Ground-state positivity for a cluster–Ising model on a graph of six sites and six bonds

Each site has a spin ½ with Pauli matrices X, Y, Z, and a string is a product of these. Without a trial state, bound ⟨O⟩ from below in every ground state, for
  (a) H = −2X₁Z₂ − 2Z₁X₂Z₃Z₄ − 2Z₂X₃ − 2Z₂X₄Z₅Z₆ − 2Z₄X₅Z₆ − 2Z₄Z₅X₆ − Z₁Z₂ − Z₂Z₃ − Z₂Z₄ − Z₄Z₅ − Z₄Z₆ − Z₅Z₆
    O = X₁Z₂
  (b) H = −2X₁Z₂ − 4Z₁X₂Z₃Z₄ − 2Z₂X₃ − 2Z₂X₄Z₅Z₆ − 4Z₄X₅Z₆ − 4Z₄Z₅X₆ − Z₁Z₂ − Z₂Z₃ − 2Z₂Z₄ − Z₄Z₅ − Z₄Z₆ − Z₅Z₆
    O = Z₄X₅Z₆
  (c) H = −X₁Z₂ − Z₁X₂Z₃Z₄ − Z₂X₃ − 2Z₂X₄Z₅Z₆ − 2Z₄X₅Z₆ − 2Z₄Z₅X₆ + Z₁Z₂ + Z₂Z₃ + Z₂Z₄ + Z₄Z₅ + Z₄Z₆ + Z₅Z₆
    O = Z₄X₅Z₆

Lower bounds are rounded down. Percentages come from the rounded numbers as printed.

(a) No operator A can lower a ground state's energy E₀, so ⟨A†[H, A]⟩ = ⟨A†(H − E₀)A⟩ ≥ 0. Write Re for the Hermitian part. Squares have nonnegative means in any state. Take
  A₁ = 7Z₁ − 6iY₁Z₂
    [H, A₁] = 28iY₁Z₂ − 24Z₁ + 12X₁
    Re(A₁†[H, A₁]) = −336 + 340X₁Z₂ + 72Z₁Z₂
  A₂ = 8 − 9X₁Z₂ − 4iY₁
    A₂†A₂ = 161 − 144X₁Z₂ − 72Z₁Z₂
Let W = Re(A₁†[H, A₁]) + A₂†A₂, and compare it with O term by term:
operator | coefficient in W | in 196·O
X₁Z₂ | 340 − 144 = 196 | 196
Z₁Z₂ | 72 − 72 = 0 | 0
1 | −336 + 161 = −175 | 0
So 196·O = W + 175. As ⟨W⟩ ≥ 0, ⟨O⟩ ≥ 25/28 ≥ 0.8928.

Numerically (uncertified) the mean is 0.965, of which the bound proves 93%.

(b) Take
  A₁ = 7Z₅ − 6iZ₄Y₅Z₆
    [H, A₁] = 56iZ₄Y₅Z₆ − 48Z₅ + 12X₅Z₆ + 12Z₄X₅
    Re(A₁†[H, A₁]) = −672 + 680Z₄X₅Z₆ + 72Z₄Z₅ + 72Z₅Z₆
  A₂ = 1 + Z₄X₅Z₆ − 9Z₄Z₅ + 9iY₅Z₆ + 2X₅
    A₂†A₂ = 168 − 160Z₄X₅Z₆ − 36Z₄Z₅ + 4X₅ + 4Z₄Z₆ − 36Z₅Z₆
Let W = Re(A₁†[H, A₁]) + 2A₂†A₂:
operator | in W | in 360·O
Z₄X₅Z₆ | 680 + 2·(−160) = 360 | 360
Z₄Z₅ | 72 + 2·(−36) = 0 | 0
Z₅Z₆ | 72 + 2·(−36) = 0 | 0
X₅ | 2·4 = 8 | 0
Z₄Z₆ | 2·4 = 8 | 0
1 | −672 + 2·168 = −336 | 0
So 360·O = W + 336 − 8X₅ − 8Z₄Z₆. As ⟨W⟩ ≥ 0 and no string's mean exceeds 1 in size, ⟨O⟩ ≥ (336 − 8 − 8)/360 = 8/9 ≥ 0.8888.

Numerically the mean is 0.970, of which the bound proves 92%.

(c) A commutator with H has mean 0 in any eigenstate. Take
  A₁ = 10Z₅ − 8iZ₄Y₅Z₆ + Z₄Z₅Z₆
    [H, A₁] = 4iZ₂Y₄ + 40iZ₄Y₅Z₆ − 32Z₅ + 4iY₅ + 4iY₆ − 16X₅Z₆ − 16Z₄X₅
    Re(A₁†[H, A₁]) = −640 + 4Z₂X₄Z₅Z₆ + 660Z₄X₅Z₆ + 80X₅ + 4Z₄Z₅X₆ − 128Z₄Z₅ − 128Z₅Z₆ − 64Z₄Z₆
  A₂ = 5Z₄Z₅X₆ − iZ₄Y₆ − iZ₅Y₆
    [H, A₂] = 4Z₂X₄X₆ + 4X₅X₆ − 4Z₅Z₆ − 4Z₄Z₆ − 4X₆ + 10iZ₅Y₆ + 10iZ₄Y₆ − 4Z₄Z₅X₆
    Re(A₂†[H, A₂]) = −40 + 4Z₂X₄Z₅Z₆ + 4Z₄X₅Z₆ + 8Z₄Z₅X₆ − 40Z₄Z₅ − 58Z₄Z₆ − 58Z₅Z₆ + 8X₆
  A₃ = 4 − Z₄Z₅X₆ + 3Z₄Z₅ + 4Z₄Z₆ + 10Z₅Z₆ − 8iZ₄Y₅
    A₃†A₃ = 206 − 8Z₄Z₅X₆ + 104Z₄Z₅ + 92Z₄Z₆ + 104Z₅Z₆ − 6X₆ + 16X₅X₆ − 48X₅ − 160Z₄X₅Z₆
  i[H, Z₄Y₅]/2 = 2Z₅Z₆ − 2X₅X₆ + X₅ + Z₄X₅Z₆, whose mean is 0
Let W = Re(A₁†[H, A₁]) + 2Re(A₂†[H, A₂]) + 2A₃†A₃ + 16(i[H, Z₄Y₅]/2):
operator | in W | in 364·O
Z₄X₅Z₆ | 660 + 2·4 + 2·(−160) + 16 = 364 | 364
Z₂X₄Z₅Z₆ | 4 + 2·4 = 12 | 0
X₅ | 80 + 2·(−48) + 16 = 0 | 0
Z₄Z₅X₆ | 4 + 2·8 + 2·(−8) = 4 | 0
Z₄Z₅ | −128 + 2·(−40) + 2·104 = 0 | 0
Z₅Z₆ | −128 + 2·(−58) + 2·104 + 16·2 = −4 | 0
Z₄Z₆ | −64 + 2·(−58) + 2·92 = 4 | 0
X₆ | 2·8 + 2·(−6) = 4 | 0
X₅X₆ | 2·16 + 16·(−2) = 0 | 0
1 | −640 + 2·(−40) + 2·206 = −308 | 0
So 364·O = W + 308 − 12Z₂X₄Z₅Z₆ − 4Z₄Z₅X₆ + 4Z₅Z₆ − 4Z₄Z₆ − 4X₆. Thus ⟨O⟩ ≥ (308 − 12 − 4 − 4 − 4 − 4)/364 = 10/13 ≥ 0.7692.

Numerically the mean is 0.961, of which the bound proves 80%.